Bazley's bounds for two electrons on a 4-sphere

Two electrons on the surface of a 4-sphere in ℝ⁵ have H = −½(∇₁² + ∇₂²) + V, with V = 5/r along the chord r, for unit radius. For a radius of 5 bohr the energy is E/25 hartree. E is the second level of symmetry ³D°, whose states are functions of r times (x₁y₂ − x₂y₁)(z₁ + z₂) + (x₁z₂ − x₂z₁)(y₁ + y₂).

Bounds are rounded outwards (lower ones down, upper ones up). Gaps and other percentages come from the printed numbers.

Write the state as f(r) times the free state with orbital momenta 1 and 2. On f, H = 7 + K + V, and means ⟨…⟩ have the weight r⁵(4 − r²)³ on [0, 2]. Here Krᵏ = ¼k(k + 12) rᵏ − k(k + 4) rᵏ⁻², so Kr² = −12 + 7r² and Kr⁴ = −32r² + 16r⁴. ⟨Krᵏ⟩ = 0 and ⟨r⟩ = 1280/1001 give ⟨r⁻¹⟩ = 64/77, ⟨r²⟩ = 12/7, ⟨r³⟩ = 1024/429, ⟨r⁴⟩ = 24/7, ⟨r⁵⟩ = 12288/2431, ⟨r⁶⟩ = 160/21, ⟨r⁷⟩ = 49152/4199, ⟨r⁸⟩ = 128/7 and ⟨r⁹⟩ = 65536/2261.

K has eigenfunctions f₀ = 1, f₁ = 1 − (7/12)r² and f₂ = 1 − (4/3)r² + (3/8)r⁴, at 0, 7 and 16, and ⟨f₁²⟩ = ⟨1 − (7/6)r² + (49/144)r⁴⟩ = 1 − 2 + 7/6 = 1/6 and ⟨f₂²⟩ = ⟨1 − (8/3)r² + (91/36)r⁴ − r⁶ + (9/64)r⁸⟩ = 1 − 32/7 + 26/3 − 160/21 + 18/7 = 1/21. If P projects on the first n, Schwarz's inequality gives Bazley's V ≥ P(PV⁻¹P)⁻¹P. K plus this smaller operator is an n × n matrix with all other levels untouched, so its levels are lower bounds. V⁻¹ = r/5 needs
⟨f₀|r|f₀⟩ = ⟨r⟩ = 1280/1001
⟨f₀|r|f₁⟩ = ⟨r − (7/12)r³⟩ = 1280/1001 − 1792/1287 = −1024/9009
⟨f₁|r|f₁⟩ = ⟨r − (7/6)r³ + (49/144)r⁵⟩ = 1280/1001 − 3584/1287 + 12544/7293 = 32768/153153
⟨f₀|r|f₂⟩ = ⟨r − (4/3)r³ + (3/8)r⁵⟩ = 1280/1001 − 4096/1287 + 4608/2431 = −1280/153153
⟨f₁|r|f₂⟩ = ⟨r − (23/12)r³ + (83/72)r⁵ − (7/32)r⁷⟩ = 1280/1001 − 5888/1287 + 42496/7293 − 10752/4199 = −5120/171171
⟨f₂|r|f₂⟩ = ⟨r − (8/3)r³ + (91/36)r⁵ − r⁷ + (9/64)r⁹⟩ = 1280/1001 − 8192/1287 + 7168/561 − 49152/4199 + 9216/2261 = 177920/2909907.
Normalized, V⁻¹ ≈ [[0.2557, −0.05568, −0.007660], [−0.05568, 0.2567, −0.06715], [−0.007660, −0.06715, 0.2568]], which is inverted before rounding.
For n = 2, inverting and adding K gives [[4.104, 0.890], [0.890, 11.088]], with second eigenvalue 7.596 + √(3.492² + 0.890²) ≈ 11.200 < 16, so E − 7 ≥ 11.199.
For n = 3, inverting and adding K gives [[4.1390, 0.9982, 0.3845], [0.9982, 11.4216, 1.1860], [0.3845, 1.1860, 20.2157]], with second eigenvalue 11.386 < 27, so E − 7 ≥ 11.385.

From above, ⟨1/r − (7/12)r⟩ = 64/77 − 320/429 = 256/3003 and ⟨1/r − (7/6)r + (49/144)r³⟩ = 64/77 − 640/429 + 3136/3861 = 4096/27027 give the Ritz matrix [[4.1558, 1.0441], [1.0441, 11.5466]], with second eigenvalue 7.8512 + √(3.6954² + 1.0441²) ≈ 11.691. Here are the bounds on E − 7, with gaps relative to V's shift of this level, about 4.43.
n | lower | upper | gap
2 | 11.199 | 11.692 | 11%
3 | 11.385 | 11.446 | 1.4%
4 | 11.414 | 11.433 | 0.43%
8 | 11.4279 | 11.4291 | 0.027%
16 | 11.428871 | 11.428927 | 0.0013%
32 | 11.4289213 | 11.4289238 | 5.6×10⁻⁵%
The last step divides the gap by 0.0013/(5.6×10⁻⁵) ≈ 23 ≈ 2^4.5, and 94% of the rest is the lower bound's, measured from the middle of the final enclosure. Even functions miss the cusp f′(0)/f(0) = 1. Inner projections and Rayleigh–Ritz on 6 powers of r, odd ones included (20 ms), give 11.42892365184 ≤ E − 7 ≤ 11.42892365190. Altogether 18.42892365184 ≤ E ≤ 18.42892365190.